Ising model on the Shastry–Sutherland lattice, with J₁, J₂, J₄, J₆, J₇ and h

The infinite Shastry–Sutherland lattice has sites (1,−2), (−2,−1), (2,1), (−1,2), repeated with periods (6,0) and (0,6), with metric R² = x² + y². Each site has a spin σ = ±1, and H = Σ J σᵢσⱼ − Σ h σᵢ, counting each pair once, with couplings labelled by symmetry class.

class | R² | example | pairs per site
1 | 8 | (4,−1) to (2,1) | 1/2
2 | 10 | (2,1) to (−1,2) | 2
4 | 32 | (1,−2) to (5,2) | 1/2
6 | 36 | (−4,1) to (2,1) | 2
7 | 58 | (−5,−2) to (2,1) | 2

Bound the ground-state energy per site, E₀, for (J₁, J₂, J₄, J₆, J₇, h) = (3, 1, 1, 1, 1, 9), (−5, −4, 2, 1, 2, 4), (3, 2, −2, 1, 2, 22), (4, 1, −1, 1, 1, 9) and (20, 6, −2, 1, −1, 1).

With spatial averages M = ⟨σ⟩ and C = ⟨σᵢσⱼ⟩, the energy per site is E = (1/2)J₁C₁ + 2J₂C₂ + (1/2)J₄C₄ + 2J₆C₆ + 2J₇C₇ − hM. An inequality that holds in every state of a small cluster can be averaged over all the cluster's symmetry images. That makes it a linear constraint on these moments in any configuration, periodic or not. Below, a, b, c, … are the values on a cluster's sites, in order, and brackets give the classes of their pairs. Each step adds a constraint that the last optimum violates, and minimizes E again. The steps were picked from a wider search, with the final certificate known.

For (3, 1, 1, 1, 1, 9), E = −9M + (3/2)C₁ + 2C₂ + (1/2)C₄ + 2C₆ + 2C₇. Term by term, E ≥ −17 at the moments (M, C₁, C₂, C₄, C₆, C₇) = (1, −1, −1, −1, −1, −1).
On the pair a (−5,−2), b (2,1) [in class 7], L₁ = ⟨(1−a)(1−b)⟩ = 1 − 2M + C₇ ≥ 0. It was −2 at the last optimum; now linear programming gives E ≥ −13 at (1, −1, −1, −1, −1, 1).
On (−4,1), (2,1) [in class 6], L₂ = ⟨(1−a)(1−b)⟩ = 1 − 2M + C₆ ≥ 0. It was −2; now E ≥ −9 at (1, −1, −1, −1, 1, 1).
On (1,−2), (5,2) [in class 4], L₃ = ⟨(1−a)(1−b)⟩ = 1 − 2M + C₄ ≥ 0. It was −2; now E ≥ −8 at (1, −1, −1, 1, 1, 1).
On (2,1), (−1,2) [in class 2], L₄ = ⟨(1−a)(1−b)⟩ = 1 − 2M + C₂ ≥ 0. It was −2, but (0, −1, −1, −1, −1, −1) still reaches −8.
On the triangle a (2,1), b (−1,2), c (1,4) [bc in class 1; ab, ac in 2], ⟨(a+b+c)²⟩ = 3 + 2C₁ + 4C₂ ≥ 1, as the sum is odd, so L₅ = 1 + C₁ + 2C₂ ≥ 0. It was −2; now E ≥ −6 at (1/2, −1, 0, 0, 0, 0).
On (4,−1), (2,1) [in class 1], L₆ = ⟨(1−a)(1−b)⟩ = 1 − 2M + C₁ ≥ 0. It was −1, but (0, −1, 0, −1, −1, −1) still reaches −6.
On (1,−2), (8,1), (1,4) [ac in 6; ab, bc in 7], (a+b+c)² ≥ 1 gives L₇ = 1 + C₆ + 2C₇ ≥ 0. It was −2; now E ≥ −17/3 at (1/3, −1/3, −1/3, −1/3, −1/3, −1/3).
On a (1,−2), b (2,1), c (8,1), d (1,4) [ab, bd in 2; ad, bc in 6; ac, cd in 7], ⟨(a+b+c+d−1)²⟩ = 5 − 8M + 4C₂ + 4C₆ + 4C₇ ≥ 1, so L₈ = 1 − 2M + C₂ + C₆ + C₇ ≥ 0. It was −2/3; now E ≥ −9/2 at (1/2, 0, 0, 0, 0, 0).
The certificate is E + 9/2 = (1/4)L₁ + (1/4)L₂ + (1/2)L₃ + (1/4)L₄ + (3/2)L₆ + (7/4)L₈, in which no term is negative. From above, a search of periodic cells suggests σ = −1 only where x + y ≡ 1, 11 mod 12 (8-site cell). Per cell 2 of 4, 8 of 16, 2 of 4, 8 of 16 and 8 of 16 pairs are antiparallel, which matches the optimum, so E₀ = −9/2.
Relative to the ordering energy (a uniformly random configuration’s energy minus this one’s), 9/2, the gap went 278%, 189%, 100%, 78%, 78%, 33%, 33%, 26%, 0, and dropping one constraint reopens it to 11% (L₁), 11% (L₂), 11% (L₃), 11% (L₄), 33% (L₆) or 26% (L₈). For general couplings the multipliers are (4J₇ + h − J₁ − 4J₂ − J₄ − 4J₆)/4 on L₁, (4J₆ + h − J₁ − 4J₂ − J₄ − 4J₇)/4 on L₂, J₄/2 on L₃, (4J₂ + h − J₁ − J₄ − 4J₆ − 4J₇)/4 on L₄, J₁/2 on L₆ and (J₁ + 4J₂ + J₄ + 4J₆ + 4J₇ − h)/4 on L₈. Varying h alone, the proof holds for 8 ≤ h ≤ 16. Below 8 the structure is beaten by σ = −1 only where 3x − y ≡ 1, 11 mod 12 (8-site cell), with moments (0, −1, 0, −1, −1, 0). Above 16 it is beaten by σ = +1 everywhere, with moments (1, 1, 1, 1, 1, 1).

For (−5, −4, 2, 1, 2, 4), E = −4M − (5/2)C₁ − 8C₂ + C₄ + 2C₆ + 4C₇. With L₁ to L₈, E ≥ −85/6 at (1/3, 1, 1, −1/3, −1/3, −1/3).
On (1,−2), (2,1), (1,4) [ab, bc in 2; ac in 6], (a−b+c)² ≥ 1 gives L₉ = 1 − 2C₂ + C₆ ≥ 0. It was −4/3; now E ≥ −27/2 at (0, 1, 1, −1, 1, −1).
On (1,−2), (2,1), (8,1) [ab in 2; bc in 6; ac in 7], (a−b+c)² ≥ 1 gives L₁₀ = 1 − C₂ − C₆ + C₇ ≥ 0. It was −2; now E ≥ −10 at (1/4, 1, 1/2, −1/2, 0, −1/2).
On (1,−2), (5,2), (−2,5) [ab in 4; ac, bc in 7], (a+b+c)² ≥ 1 gives L₁₁ = 1 + C₄ + 2C₇ ≥ 0. It was −1/2; now E ≥ −175/18 at (1/3, 1, 5/9, −1/3, 1/9, −1/3).
On (1,−2), (2,1), (5,2) [ab, bc in 2; ac in 4], (a−b+c)² ≥ 1 gives L₁₂ = 1 − 2C₂ + C₄ ≥ 0. It was −4/9; now E ≥ −19/2 at (1/4, 1, 1/2, 0, 0, −1/2).
On a (1,−2), b (2,1), c (5,2), d (−2,5) [ab, bc in 2; ac, bd in 4; ad, cd in 7], ⟨(a−b+c+d−1)²⟩ = 5 − 4M − 4C₂ + 4C₇ ≥ 1, so L₁₃ = 1 − M − C₂ + C₇ ≥ 0. It was −1/4; now E ≥ −53/6 at (1/3, 1, 1/3, −1/3, −1/3, −1/3).
On a (−5,−2), b (1,−2), c (2,1), d (−2,5) [bc in 2; cd in 4; ab in 6; ac, ad, bd in 7], ⟨(a+b+c+d−1)²⟩ = 5 − 8M + 2C₂ + 2C₄ + 2C₆ + 6C₇ ≥ 1, so L₁₄ = 2 − 4M + C₂ + C₄ + C₆ + 3C₇ ≥ 0. It was −2/3; now E ≥ −87/10 at (1/5, 1, 2/5, −1/5, −1/5, −2/5).
On a (1,−2), b (2,1), c (−1,2), d (5,2), e (1,4), add these lines, whose means follow the arrows:
  2b − (c + e) − 2(a + d) → −4M
  −2ce → −2C₁
  −(bc + be) − 2(ab + bd) → −6C₂
  2ad → 2C₄
  2(ae + cd) → 4C₆
Over 2⁵ states the least sum is −6, so L₁₅ = 3 − 2M − C₁ − 3C₂ + C₄ + 2C₆ ≥ 0. It was −1/5; now E ≥ −121/14 at (1/7, 1, 3/7, −1/7, −1/7, −3/7).
On (1,−2), (−1,2), (1,4) [bc in 1; ab in a further class 3, with R² = 20; ac in 6], (a−b+c)² ≥ 1 gives 1 − C₁ + C₆ − C₃ ≥ 0. On a (1,−2), b (−2,−1), c (2,1), d (−1,2), e (5,2) [ab, ac, bd, cd, ce in 2; ad, bc in 3; ae in 4; de in 6; be in 7], ⟨(a−b−c+d+e)²⟩ = 5 − 10C₂ + 2C₄ + 2C₆ − 2C₇ + 4C₃ ≥ 1, so 2 − 5C₂ + C₄ + C₆ − C₇ + 2C₃ ≥ 0. Adding these two with weights 2 and 1 cancels C₃ and leaves L₁₆ = 4 − 2C₁ − 5C₂ + C₄ + 3C₆ − C₇ ≥ 0. It was −2/7; now E ≥ −17/2 at (0, 1, 1/2, 0, 0, −1/2).
The certificate is E + 17/2 = (1/2)L₉ + (1/4)L₁₁ + (1/4)L₁₂ + 4L₁₃ + (1/2)L₁₆ + (3/2)(1 − C₁). Take σ = −1 only where x − y ≡ 1, 3, 5, 7, 9, 11 mod 24 (16-site cell). Per cell 0 of 8, 8 of 32, 4 of 8, 16 of 32 and 24 of 32 pairs are antiparallel, which matches the optimum, so E₀ = −17/2.
Relative to the ordering energy, 17/2, the gap went 67%, 59%, 18%, 14%, 12%, 3.9%, 2.4%, 1.7%, 0, and dropping one constraint reopens it to 12% (L₁₃) or 1.7% (L₁₆). Dropping just L₉, L₁₁ or L₁₂ costs nothing. As C₄ = −(3/2)L₉ + (1/4)L₁₁ + (1/4)L₁₂ + (1/2)L₁₆ − (1 − C₁), any configuration within ε of E₀ has −3ε ≤ C₄ ≤ ε.

For (3, 2, −2, 1, 2, 22), E = −22M + (3/2)C₁ + 4C₂ − C₄ + 2C₆ + 4C₇. With L₁ to L₁₆, E ≥ −12 at (1/2, 0, 0, 1, 0, 0).
On a (1,−2), b (−2,−1), c (4,−1), d (−1,2), e (5,2), f (1,4), g (−2,5), add:
  −c − 2(a + e) − 3f − 4(b + d + g) → −20M
  2df → 2C₁
  2(bd + dg + fg) + ab + ce → 8C₂
  −ae → −C₄
  2(bg + de) + af + bc → 6C₆
  ag + be + eg → 3C₇
  bf − cf → 0, in a further class 5, with R² = 34
Over 2⁷ states the least sum is −10, so L₁₇ = 10 − 20M + 2C₁ + 8C₂ − C₄ + 6C₆ + 3C₇ ≥ 0. It was −1; now E ≥ −215/18 at (5/9, 1/9, 1/9, 1, 1/9, 1/9).
The certificate is E + 215/18 = (23/6)L₁ + (5/3)L₂ + (32/9)L₄ + (25/18)L₆ + (1/18)L₁₇ + (17/18)(1 − C₄). Take σ = −1 only at (4,−7), (−1,−4), (7,−2), (2,1), (−7,2), (−2,5), (8,7), (−5,10), with periods (18,0), (0,18) (36-site cell). Per cell 8 of 18, 32 of 72, 0 of 18, 32 of 72 and 32 of 72 pairs are antiparallel, which matches the optimum, so E₀ = −215/18.
Relative to the ordering energy, 215/18, the gap went 0.47%, 0, and dropping one constraint reopens it to 12% (L₁), 7.4% (L₂), 30% (L₄), 21% (L₆) or 0.47% (L₁₇). The simpler choice of σ = +1 everywhere has moments (1, 1, 1, 1, 1, 1), so the certificate's nonzero term is L₁₇ = 8, and it lies (1/18)·8 = 4/9 above the lower bound.

For (4, 1, −1, 1, 1, 9), E = −9M + 2C₁ + 2C₂ − (1/2)C₄ + 2C₆ + 2C₇. With L₁ to L₁₇, E ≥ −69/14 at (3/7, −1/7, 1/7, 1, −1/7, −1/7).
On (1,−2), (2,1), (−2,5) [ab in 2; bc in 4; ac in 7], (a−b+c)² ≥ 1 gives L₁₈ = 1 − C₂ − C₄ + C₇ ≥ 0. It was −2/7; now E ≥ −29/6 at (4/9, −1/9, 1/9, 7/9, −1/9, −1/9).
The certificate is E + 29/6 = (1/6)L₁ + (5/3)L₆ + L₈ + (1/6)L₁₇ + (1/3)L₁₈. Take σ = −1 only where y ≡ 1, 5 mod 9 (12-site cell). Per cell 4 of 6, 16 of 24, 0 of 6, 8 of 24 and 16 of 24 pairs are antiparallel, and the moments are (1/3, −1/3, −1/3, 1, 1/3, −1/3), so E₀ = −29/6.
Relative to the ordering energy, 29/6, the gap went 2.0%, 0, and dropping one constraint reopens it to 1.4% (L₁), 32% (L₆), 4.6% (L₈), 3.4% (L₁₇) or 2.0% (L₁₈). The simpler choice of σ = −1 only where x + y ≡ 1, 11 mod 12 (8-site cell) has moments (1/2, 0, 0, 0, 0, 0), so the certificate's nonzero term is L₁₈ = 1, and it lies (1/3)·1 = 1/3 above the lower bound.

For (20, 6, −2, 1, −1, 1), E = −M + 10C₁ + 12C₂ − C₄ + 2C₆ − 2C₇. With L₁ to L₁₈, E ≥ −15 at (0, −1, 0, 1, −1, 1).
On the sites of L₇, (a−b+c)² ≥ 1 gives L₁₉ = 1 + C₆ − 2C₇ ≥ 0. It was −2; now E ≥ −13 at (0, −1, 0, 1, −1, 0).
On a (−2,−1), b (2,−5), c (2,1), d (−4,1) [da in 1; ab in 4; bc, cd in 6], one of a = b, b ≠ c, c ≠ d, d ≠ a must fail. Their failure rates obey (1 − C₄)/2 + 2(1 + C₆)/2 + (1 + C₁)/2 ≥ 1, or L₂₀ = 2 + C₁ − C₄ + 2C₆ ≥ 0. It was −2; now E ≥ −12 at (0, −1, 0, 1, 0, 1/2).
On the sites of L₁₈, (a+b−c)² ≥ 1 gives L₂₁ = 1 + C₂ − C₄ − C₇ ≥ 0. It was −1/2; now E ≥ −59/5 at (0, −1, 0, 3/5, −1/5, 2/5).
On a (2,−5), b (8,−5), c (1,−2), d (4,−1), e (2,1), f (8,1), g (−1,2), k (5,2), l (1,4), add:
  2(de + gl) → 4C₁
  ac + fk − (ce + ek) − 2(eg + el) → −4C₂
  −2(bd + ck) → −4C₄
  2(ab + ae + bf + cl + ef + gk) → 12C₆
  −(bc + bk) − 2(ag + fl) − 3(ak + cf) → −12C₇
Over 2⁹ states the least sum is −12, so L₂₂ = 3 + C₁ − C₂ − C₄ + 3C₆ − 3C₇ ≥ 0. It was −2/5; now E ≥ −81/7 at (0, −1, 0, 5/7, −1/7, 2/7).
The certificate is E + 81/7 = (43/7)L₅ + (1/2)L₆ + (1/7)L₂₀ + (2/7)L₂₁ + (4/7)L₂₂ + (37/14)(1 + C₁). Take σ = −1 only at (−2,−13), (4,−13), (10,−13), (−1,−10), (5,−10), (−5,−8), (−4,−5), (2,−5), (8,−5), (−5,−2), (1,−2), (7,−2), (−2,−1), (10,−1), (2,1), (−7,2), (−1,2), (5,2), (−2,5), (4,5), (8,7), (−5,10), (1,10), (7,10), (−4,13), (2,13), (8,13), (−7,14), (5,14), (1,16), with periods (18,0), (0,30) (60-site cell). Per cell 30 of 30, 60 of 120, 6 of 30, 64 of 120 and 36 of 120 pairs are antiparallel, and the moments are (0, −1, 0, 3/5, −1/15, 2/5), so −81/7 ≤ E₀ ≤ −173/15. The gap, (1/7)·(4/15) = 4/105, comes from L₂₀ = 4/15. The search did not close it.
Relative to the ordering energy, 173/15, the gap went 30%, 13%, 4.0%, 2.3%, 0.33%, and dropping one constraint widens it to 101% (L₅), 3.6% (L₆), 1.2% (L₂₀), 1.2% (L₂₁) or 2.3% (L₂₂). The simpler choice of σ = −1 only where 3x − y ≡ 1, 11 mod 12 (8-site cell) has moments (0, −1, 0, −1, −1, 0), so the certificate's nonzero term is L₂₁ = 2, and it lies (2/7)·2 = 4/7 above the lower bound.

The searches whose results were kept took 1 s.